Ising chain, with J₁, J₂, J₃, J₄ and h

An infinite chain has spins σ = ±1. The energy is the sum over i of w = J₁σᵢ₋₁σᵢ + J₂σᵢ₋₂σᵢ + J₃σᵢ₋₃σᵢ + J₄σᵢ₋₄σᵢ − hσᵢ. Bound the least energy per site, E₀, over all sequences, for (J₁, J₂, J₃, J₄, h) = (1, 1, 1, 2, 1), (3, 4, 1, 3, 1) and (3, 3, 1, −2, 8).

A sequence is a walk v → v′ on 16 states, the last four symbols, and w(x) is the cost of appending x. For any function u, u(v′) − u(v) telescopes, so E₀ ≥ min [w + u(v′) − u(v)] over all steps. Any cycle's mean cost is an upper bound, and the best u reaches the minimum mean cycle.

For (1, 1, 1, 2, 1), no step is cheaper than appending + to −−−−, so E₀ ≥ −1 − 1 − 1 − 2 − 1 = −6.

v | w(+) | w(−)
++++ | 4 | −4
+++− | 2 | −2
++−+ | 2 | −2
++−− | 0 | 0
+−++ | 2 | −2
+−+− | 0 | 0
+−−+ | 0 | 0
+−−− | −2 | 2
−+++ | 0 | 0
−++− | −2 | 2
−+−+ | −2 | 2
−+−− | −4 | 4
−−++ | −2 | 2
−−+− | −4 | 4
−−−+ | −4 | 4
−−−− | −6 | 6

Write the state as abde. A linear program finds the best polynomial u of each degree.
Karp's algorithm finds the cycle (++++−−−), which gives E₀ ≤ −2. Gaps are relative to the full range of the energy per site, from the minimum to the maximum mean cycle, 8.
Degree 1, 4 coefficients: u = e/2 gives E₀ ≥ −5, a gap of 38%.
Degree 2, 10 coefficients: u = (a + b + d + e − ad − 2ae − be)/2 gives E₀ ≥ −2. Then no excess Δ = w + u(v′) − u(v) + 2 is negative:

v | u | Δ(+) | Δ(−)
++++ | 0 | 6 | 0
+++− | 2 | 2 | 0
++−+ | 0 | 4 | 0
++−− | 2 | 0 | 0
+−++ | 0 | 6 | 0
+−+− | 0 | 2 | 0
+−−+ | 0 | 4 | 0
+−−− | 0 | 0 | 0
−+++ | 2 | 0 | 2
−++− | 0 | 0 | 6
−+−+ | 0 | 0 | 4
−+−− | −2 | 0 | 8
−−++ | 2 | 0 | 2
−−+− | −2 | 0 | 6
−−−+ | 0 | 0 | 4
−−−− | −4 | 0 | 8

Δ vanishes along +−−− → −−−+ → −−++ → −+++ → ++++ → +++− → ++−− → +−−−, which repeats (++++−−−), so E₀ = (3J₁ − J₂ − 5J₃ − 5J₄ − h)/7 = −2. Other cycles, such as (++++−−−−) and (++−+−−+−), have no excess either. In all, 17 steps on 16 states lie on such cycles. The largest eigenvalue of their adjacency matrix is the root 1.0970 of x⁸ − x − 1, whose logarithm, 0.093, is the residual entropy per site. Now vary h ≥ 0 alone. As E₀ is concave, certificates at the crossings and limits (not shown) prove the whole table.

a ground state | E₀ | range
(++++−−−−) | −2 | 0 ≤ h ≤ 1
(++++−−−) | (−13 − h)/7 | 1 ≤ h ≤ 9/2
(++++−−) | (−3 − h)/3 | 9/2 ≤ h ≤ 15/2
(++++−) | (5 − 3h)/5 | 15/2 ≤ h ≤ 10
(+) | 5 − h | h ≥ 10

For (3, 4, 1, 3, 1), no step is cheaper than appending + to −−−−, so E₀ ≥ −3 − 4 − 1 − 3 − 1 = −12.

v | w(+) | w(−)
++++ | 10 | −10
+++− | 4 | −4
++−+ | 2 | −2
++−− | −4 | 4
+−++ | 8 | −8
+−+− | 2 | −2
+−−+ | 0 | 0
+−−− | −6 | 6
−+++ | 4 | −4
−++− | −2 | 2
−+−+ | −4 | 4
−+−− | −10 | 10
−−++ | 2 | −2
−−+− | −4 | 4
−−−+ | −6 | 6
−−−− | −12 | 12

Karp's algorithm finds the cycle (++−+−−+−), which gives E₀ ≤ −4. Gaps are relative to the full range, 16.
Degree 1, 4 coefficients: u = e/2 gives E₀ ≥ −11, a gap of 44%.
Degree 2, 10 coefficients: u = (a + b + d + e − 3ad − 2ae − 3be − 2de)/2 gives E₀ ≥ −4. Then no excess Δ = w + u(v′) − u(v) + 4 is negative:

v | u | Δ(+) | Δ(−)
++++ | −3 | 14 | 0
+++− | 3 | 6 | 0
++−+ | 1 | 4 | 0
++−− | 3 | 0 | 4
+−++ | −1 | 14 | 0
+−+− | −1 | 6 | 0
+−−+ | 3 | 4 | 0
+−−− | −1 | 0 | 4
−+++ | 1 | 4 | 2
−++− | 3 | 0 | 6
−+−+ | −1 | 0 | 8
−+−− | −3 | 0 | 16
−−++ | 3 | 4 | 2
−−+− | −1 | 0 | 6
−−−+ | 1 | 0 | 8
−−−− | −7 | 0 | 16

Δ vanishes along −−+− → −+−+ → +−++ → −++− → ++−+ → +−+− → −+−− → +−−+ → −−+−, which repeats (++−+−−+−), so E₀ = (J₃ − J₁ − 2J₄)/2 = −4. No other cycle ties. A cheapest fault, …(++−+−−+−) ++−++−+−−+− (++−+−−+−)…, pays 4 on ++−+ → +−++. Now vary h ≥ 0 alone.

a ground state | E₀ | range
(++−+−−+−) | −4 | 0 ≤ h ≤ 5
(++−) | (−7 − h)/3 | 5 ≤ h ≤ 17
(++++−) | (11 − 3h)/5 | 17 ≤ h ≤ 22
(+) | 11 − h | h ≥ 22

For (3, 3, 1, −2, 8), no step is cheaper than appending + to +−−−, so E₀ ≥ −3 − 3 − 1 − 2 − 8 = −17.

v | w(+) | w(−)
++++ | −3 | 3
+++− | −9 | 9
++−+ | −9 | 9
++−− | −15 | 15
+−++ | −5 | 5
+−+− | −11 | 11
+−−+ | −11 | 11
+−−− | −17 | 17
−+++ | 1 | −1
−++− | −5 | 5
−+−+ | −5 | 5
−+−− | −11 | 11
−−++ | −1 | 1
−−+− | −7 | 7
−−−+ | −7 | 7
−−−− | −13 | 13

Karp's algorithm finds the cycle (+++−), which gives E₀ ≤ −6. Gaps are relative to the full range, 19.
Degree 1, 4 coefficients: u = 3e − a gives E₀ ≥ −9, a gap of 16%.
Degree 2, 10 coefficients: u = (2b + 5d + 17e + 6ab + 6ae + 3bd − 8a − 9be)/4 gives E₀ ≥ −6. Then no excess Δ = w + u(v′) − u(v) + 6 is negative:

v | u | Δ(+) | Δ(−)
++++ | 11/2 | 3 | 2
+++− | −3/2 | 0 | 11
++−+ | 3/2 | 0 | 2
++−− | −11/2 | 0 | 14
+−++ | 9/2 | 0 | 9
+−+− | −23/2 | 6 | 27
+−−+ | 7/2 | 0 | 12
+−−− | −25/2 | 9 | 33
−+++ | 7/2 | 9 | 0
−++− | 5/2 | 0 | 3
−+−+ | −1/2 | 6 | 0
−+−− | −3/2 | 0 | 6
−−++ | 17/2 | 0 | 1
−−+− | −3/2 | 0 | 13
−−−+ | 15/2 | 0 | 4
−−−− | −5/2 | 3 | 19

Δ vanishes along +++− → ++−+ → +−++ → −+++ → +++−, which repeats (+++−), so E₀ = (2J₄ − h)/2 = −6. No other cycle ties. A cheapest fault, …(+++−) ++−+++− (+++−)…, pays 9 on +−++ → −++−. Now vary h ≥ 0 alone.

a ground state | E₀ | range
(++−−) | −5 | 0 ≤ h ≤ 6
(+++−) | (−4 − h)/2 | 6 ≤ h ≤ 14
(+) | 5 − h | h ≥ 14